The double occupancy of C6 in 3,4-dimethylenethiophene from energy bounds alone

3,4-Dimethylenethiophene, C₆H₆S, is the planar ring S–CH–C(CH₂)–C(CH₂)–CH, numbered 1 to 5 in that order, with C6 on C3 and C7 on C4. The ring atoms lie on a circle in the yz plane, with z pointing from its centre to S1 and numbers increasing from +z towards +y, and outside bonds are radial (120° angles within substituents). Its bonds, and their symmetric copies, are S1–C2 = 1.67, C2–C3 = 1.45, C3–C4 = 1.51, C3–C6 = 1.36 and C–H = 1.09 Å. Ĥ is the Coulomb Hamiltonian of 8 π electrons (50 more are frozen) in 7 orbitals: π₁² π₂² π₃² π₄² of Hartree–Fock (RHF) in cc-pVDZ, and the 3 virtual π combinations closest to the STO-3G space. Its rounded integrals define a finite-basis problem, not the continuum one. Energies are in mEh, with totals counted from E(RHF) = −628.102 Eh. The Fock levels are π₁ −535 (33% on S1), π₂ −398 (34% on S1), π₃ −378 (19% each on C2 and C5), π₄ −224 (26% each on C2 and C5), π₅ 105 (26% on S1), π₆ 278 (17% each on C3 and C4) and π₇ 411 (32% each on C3 and C4). Percentages are uncertified weights of orbitals on atoms and, below, of vectors in excitations i → a of the RHF determinant (only the largest are listed).

ψ is the lowest of 254 ¹A₁ states (in C₂v), and A is the double occupancy of C6, n↑n↓ in its atomic π orbital, averaged over its C₂v images. Operators are projected on these states. Atomic orbitals are the valence STO-3G functions, projected on the active orbitals and Löwdin-orthogonalized. Enclose ⟨A⟩ in ψ from the concavity of the lowest energy of Ĥ + λA, using a sharp floor under the second level and these trial states, found anew at each λ in fixed orbitals: configuration interaction truncated by excitation rank. Bounds are rounded outwards. Widths are taken from the printed bounds; other table entries, intermediate steps and diagnostics use unrounded values.

As exceptions, the worked example's bounds on ⟨A⟩, its δ and each λ* come from the printed numbers. The Ritz bound U is rounded up, and Temple's L down.

The RHF value is 0.285. A's spectrum lies between A₋ = 0 and A₊ = 1. With ψ as a trial state, the lowest ¹A₁ level of Ĥ + λ(A − 0.28) obeys E₀(λ) ≤ E₀(0) + λ(⟨A⟩ − 0.28). So ⟨A⟩ is enclosed by a Ritz bound U ≥ E₀(0) and Temple's L = E − σ²/(β − E) ≤ E₀(±λ), where E and σ are a trial state's mean energy and spread. β is the second level (at λ = 0, 36% π₄² → π₅²) rounded down, and is proved by an untimed Cholesky factorization after lifting the lowest state. λ is in mEh.

CISDTQ (218 functions) has U = −87.53. At λ = 100, L = −99.144 − 18.548²/(105 + 99.144) ≈ −100.83, so ⟨A⟩ ≥ 0.28 + (−100.83 + 87.53)/100 ≈ 0.147. At λ = −100, L = −78.685 − 13.592²/(139 + 78.685) ≈ −79.54, so ⟨A⟩ ≤ 0.28 + (−87.53 + 79.54)/100 ≈ 0.201.
λ | E | σ | β | L | ⟨A⟩
−500 | −79.34 | 11.5 | 167 | −79.89 | ≤ 0.265
−200 | −73.02 | 12.2 | 153 | −73.69 | ≤ 0.211
−100 | −78.69 | 13.6 | 139 | −79.54 | ≤ 0.201
−50 | −82.74 | 14.6 | 132 | −83.74 | ≤ 0.205
0 | −87.53 | 15.8 | 123 | −88.72 | –
50 | −93.02 | 17.1 | 114 | −94.44 | ≥ 0.141
100 | −99.14 | 18.5 | 105 | −100.83 | ≥ 0.147
200 | −113.11 | 21.6 | 85 | −115.47 | ≥ 0.140
500 | −165.71 | 31.1 | 20 | −170.91 | ≥ 0.113

Summed over excited states, the uncertified curvature −E₀″(0) is χ = 2×0.0624²/211 (36% π₄² → π₅²) + 2×0.126²/449 (32% π₄ → π₇) + 2×0.0852²/544 (25% π₃² → π₅²) + 2×0.128²/606 (42% π₃ → π₇) + … ≈ 0.000277. If the uncertainty δ = U − L(0) = 1.19 and χ stayed constant, ±λ would give a width of 2δ/λ + χλ, which is least, 0.051, at λ* = √(2.38/0.000277) ≈ 93. Of the actual 0.054, rounding aside, about 52% comes from curvature, 43% from the errors of L and the rest from the error of U.

For each trial space, trying round λ in a range set by λ*, the excitation gap and A's spread, and with the width in units of 0.108, the distance from RHF's 0.285 to the uncertified true 0.177:
trial | dimension | ms each | δ | λ* | best λ tried | lower | upper | width
RHF | 1 | <0.1 | 450 | 1800 | 200, −500 | A₋ | 0.9 | 8.3
CISD | 49 | 0.2 | 39 | 530 | ±500 | A₋ | 0.32 | 3.0
CISDT | 131 | 0.4 | 36 | 510 | 1000, −500 | A₋ | 0.29 | 2.7
CISDTQ | 218 | 1 | 1.2 | 93 | ±100 | 0.147 | 0.201 | 0.50
CISDTQ5 | 248 | 2 | 0.92 | 82 | ±100 | 0.151 | 0.198 | 0.44

The RHF value, 0.2845, is first excluded by CISDTQ, and CISDTQ5 proves that correlation in this space lowers ⟨A⟩ by 0.086 to 0.134.